Effective mass along ∇z from the ground state's density, in a base-centred orthorhombic lattice with space group Cccm

In the infinite continuum, H = −∇² + (∇²√ρ)/√ρ has ground state √ρ, where

ρ = 1 − 0.6 C₁ − 0.3 C₂
C₁ = cos x cos y
C₂ = sin x sin y cos z

The coordinates are the phases of the reciprocal basis vectors, in which ∇² = ∂x² + 1.5∂y² + 2∂z². For small k along ∇z the lowest band is φ|k|². Bound φ = m/m*, which is also a mean-field condensate's superfluid fraction at this density.

Bounds are rounded outwards (lower ones down, upper ones up). Percentages come from the printed numbers.

For periodic u, the state √ρ exp(iκ(z + u)) has energy κ²J, where J = ⟨ρ|∇(z + u)|²⟩ is a mean over the cell. The best u is exact to order κ², so φ = min J/2. Subdividing the cell proves 0.39 ≤ ρ ≤ 1.61, so φ ≥ 0.39. By Cauchy–Schwarz, any conserved current also gives a lower bound. A uniform one gives φ ≥ 1/⟨1/ρ⟩ ≥ 0.88, and straight streamlines (Leggett) the mean of each line's harmonic mean, φ ≥ 0.98. At fixed z, ρ averages to 1, so no u(z) improves on φ ≤ 1.

Any u has a residual r = ∇·ρ∇(z + u), and correcting it would lower J by exactly ⟨r (−∇·ρ∇)⁻¹ r⟩. Replacing ρ there by its extremes puts the minimum between J − R/0.39 and J − R/1.61, where R = ⟨r (−∇²)⁻¹ r⟩. These six waves are needed, with −∇²f = tf:

wave | t | mean square
f₁ = sin x sin y sin z | 4.5 | 1/8
f₂ = sin 2z | 8 | 1/2
f₃ = sin 2x sin 2y sin z | 12 | 1/8
f₄ = cos 2x sin 2z | 12 | 1/4
f₅ = cos 2y sin 2z | 14 | 1/4
f₆ = cos 2x cos 2y sin 2z | 18 | 1/8

∇z·∇C₁ = 0 and ∇z·∇C₂ = −2 f₁. So u = 0 has r = 0.6 f₁ and R = 0.6²×(1/8)/4.5 ≈ 0.01000, giving 0.9871 ≤ φ ≤ 0.9969. Next vary u in f₁.

−∇·(C₁∇f₁) = (7/4) f₃
−∇·(C₂∇f₁) = (1/2) f₂ − (3/4) f₄ − (7/8) f₅ + (9/8) f₆

With coefficient c₁, J = 2 − 0.15 c₁ + 0.5625 c₁². Near its minimum, u = 0.13 f₁ has J ≈ 1.990006 and
r = 0.015 f₁ + 0.0195 f₂ + 0.1365 f₃ − 0.02925 f₄ − 0.034125 f₅ + 0.043875 f₆.
Then R ≈ 0.000276 (its largest parts being 70% from f₃, 8.6% from f₂ and 7.5% from f₅), so 0.99464 ≤ φ ≤ 0.99492. The best u has the symmetry of ∇z·∇ρ, and all such waves up to a cutoff give:

symmetrized waves in u | J/2 ≤ | φ ≥ | φ ≤ | width/(1 − φ) | time
1 with t ≤ 4.5 | 0.99501 | 0.99463 | 0.99492 | 5.6% | 0.9 ms
3 with t ≤ 10.5 | 0.99499 | 0.99465 | 0.99491 | 5.0% | 0.8 ms
7 with t ≤ 14 | 0.994860 | 0.994823 | 0.994852 | 0.56% | 0.9 ms
16 with t ≤ 28 | 0.9948464 | 0.9948435 | 0.9948457 | 0.043% | 0.9 ms
36 with t ≤ 42.5 | 0.99484524 | 0.99484506 | 0.99484520 | 0.0027% | 1 ms

So 1.00518150 ≤ m*/m ≤ 1.00518166. Second order in ρ − 1 gives 1 − 0.01000/2, which is provably too high, by about 3.0% of 1 − φ. Along ∇x, φ lies in [0.95948, 0.95949], so that direction is heavier. Along ∇y, φ lies in [0.93870, 0.93871], so that direction is heavier.

Changing the modulation gives:

ρ | second order | certified φ
1 − 0.3 C₁ − 0.15 C₂ | 0.99875 | [0.99874, 0.99875]
1 − 0.3 C₂ | 0.99500 | [0.99495, 0.99496]
1 − 0.6 C₁ | 1 | 1